Is there a complete gap above band 2 of a hexagonal lattice with plane group p6?

An atom in the infinite continuum has H = −∇² + V with

V = −2 [cos(2x − y) + cos(x − 2y) + cos(x + y)] + 2 [cos(3x − 2y) + cos(2x + y) + cos(x − 3y)].

The coordinates are the phases bᵢ·r of the cell's reciprocal basis, so ∇² = ∂x² + ∂x∂y + ∂y², with energies in units of ħ²b₁²/2m. Reciprocal vectors G = (h, j) have integer entries, and |G|² = h² + hj + j². Bound Δ = min E₃(k) − max E₂(k), over the whole Brillouin zone of the primitive cell.

Bounds are rounded outwards (lower ones down, upper ones up), and squared distances are rounded up. Percentages and bounds on Δ come from the printed numbers, unless marked “before rounding” or “by slope”.

Term by term V ≥ −(2×3 + 2×3) = −12, and subdividing the cell proves V ≥ v = −9.01. Treated as separate oscillators (uncertified), the wells give Δ ≈ 3.5.

well at (in units of π) | per primitive cell | V | curvatures κ | quanta √(2κ) | lowest level
(2/3, 4/3) | 2 | −9.00 | 19.5, 19.5 | 6.24, 6.24 | −2.76
(0.07, 0.34) | 6 | −3.16 | 3.68, 12.6 | 2.71, 5.02 | 0.71

Symmetry and time reversal leave 1/6 of the zone, a triangle with corners Γ = (0, 0), K′ = (2/3, −1/3) and K = (1/3, 1/3), where |k|² ≤ 1/3. Plane waves up to a cutoff give upper bounds. On the rest H(k) ≥ d(G) = (|G| − |k|max)² − 9.01. If every d exceeds −0.9, subtracting Σ V|G⟩⟨G|V/(d + 0.9) over them (Schur) gives a lower matrix, whose levels below −0.9 are lower bounds at every k. Where a coarse search puts the edges, the two matrices give:

G² up to | waves | least d | E₂ at Γ | E₃ at K′
3 | 13 | (√4 − 0.577)² − 9.01 ≈ −7.0 | ≤ −1.16, no lower bound | ≤ −0.74, no lower bound
4 | 19 | (√7 − 0.577)² − 9.01 ≈ −4.7 | ≤ −2.43, no lower bound | ≤ −0.89, no lower bound
13 | 55 | (√16 − 0.577)² − 9.01 ≈ 2.7 | [−3.78, −3.44] | [−1.080, −1.020]
27 | 97 | (√28 − 0.577)² − 9.01 ≈ 13.2 | [−3.538, −3.520] | [−1.0402, −1.0390]
49 | 187 | (√52 − 0.577)² − 9.01 ≈ 35.0 | [−3.52810, −3.52803] | [−1.03967, −1.03965]

With 187 waves, the symmetry points and corners show that Δ ≤ −1.03 + 3.53 = 2.5:

k | levels for V = 0 | lower bands, roughly | E₂ | E₃
Γ | 0, 1 (×6) | −3.5 | [−3.53, −3.52] | [−1.04, −1.03]
M = (1/2, 0) | 1/4 (×2), 3/4 (×2) | −3.5 | [−3.54, −3.53] | [−1.04, −1.03]
K′ | 1/3 (×3) | −3.5 | [−3.54, −3.53] | [−1.04, −1.03]

In between, use that H(k) − |k|² is affine in k. Cut the domain into six cells and freeze the two lowest states of each centre. Their top Ritz value is at least E₂ and convex in k, so the corners prove E₂ ≤ −3.49:

corners | top Ritz value there
Γ, (1/3, −1/6), (1/6, 1/6) | −3.49, −3.50, −3.50
(1/6, 1/6), (1/3, −1/6), (1/3, 1/12) | −3.51, −3.50, −3.52
(1/6, 1/6), (1/3, 1/12), K | −3.51, −3.52, −3.50
(1/3, −1/6), (1/2, 0), (1/3, 1/12) | −3.50, −3.51, −3.52
(1/3, −1/6), K′, (1/2, 0) | −3.50, −3.50, −3.50
(1/3, 1/12), (1/2, 0), K | −3.52, −3.51, −3.50

For E₃, cut the domain afresh, and in each cell add to the lower matrix a large multiple of the projector on the centre's two lowest states. That has rank two, so the least eigenvalue μ is still at most E₃. For any point c, μ − |k − c|² is concave in k, so its least value at the corners bounds the whole cell. With rounded entries this gives E₃ ≥ −1.07:

corners | μ there | c | squared distance to c | least difference
Γ, (1/3, −1/6), (1/6, 1/6) | −1.04, −1.04, −1.04 | (0.17, 0) | 0.03, 0.03, 0.03 | −1.07
(1/6, 1/6), (1/3, −1/6), (1/3, 1/12) | −1.04, −1.04, −1.04 | (0.25, 0) | 0.03, 0.03, 0.03 | −1.07
(1/6, 1/6), (1/3, 1/12), K | −1.04, −1.04, −1.04 | (0.25, 0.25) | 0.03, 0.03, 0.03 | −1.07
(1/3, −1/6), (1/2, 0), (1/3, 1/12) | −1.04, −1.04, −1.04 | (0.42, −0.08) | 0.03, 0.02, 0.03 | −1.07
(1/3, −1/6), K′, (1/2, 0) | −1.04, −1.04, −1.04 | (0.5, −0.17) | 0.03, 0.03, 0.03 | −1.07
(1/3, 1/12), (1/2, 0), K | −1.04, −1.04, −1.04 | (0.42, 0.17) | 0.03, 0.03, 0.03 | −1.07

Conversely, E₂ ≥ −3.52810 at Γ and E₃ ≤ −1.03965 at K, so Δ ≤ 2.48845. The slack is the distance to that, as a share of its size. Now bisect the worst cell repeatedly, each half keeping its parent's bound if that is better. Here the corner values and distances aren't rounded. For comparison, the last column uses only that √(E + 9.01) has slope at most 1 in k, with at least as many cells.

cells | max E₂ ≤ | min E₃ ≥ | Δ ≥ | slack | time | Δ ≥, by slope
1 + 1 | −3.41 | −1.15 | 2.26 | 9.2% | 23 ms | −0.95
6 + 6 | −3.499 | −1.067 | 2.432 | 2.3% | 0.2 s | 0.70
24 + 24 | −3.520 | −1.047 | 2.473 | 0.62% | 0.7 s | 1.59
100 + 100 | −3.5276 | −1.0410 | 2.4866 | 0.074% | 2.7 s | 2.04
100 + 400 | −3.52763 | −1.03972 | 2.48791 | 0.022% | 8.3 s | 2.26

So 2.48791 ≤ Δ ≤ 2.48845, and the gap is complete. Before rounding, the cutoff's uncertainty in the two levels behind the upper bound makes up 14% of this interval. The cells that could still hold the edges are too spread out to locate them. The oscillator estimate is about 1.4 times the gap.

The same proof at other depths gives:

V scaled by | max E₂ | min E₃ | Δ
0.25 | [0.25, 0.26] | [0.18, 0.19] | [−0.08, −0.06]
0.5 | [−0.83, −0.82] | [−0.16, −0.15] | [0.66, 0.68]
0.75 | [−2.11, −2.10] | [−0.58, −0.57] | [1.52, 1.54]
1 | [−3.52810, −3.52763] | [−1.03972, −1.03965] | [2.48791, 2.48845]

The gap opens between 0.25 and 0.5 times this depth.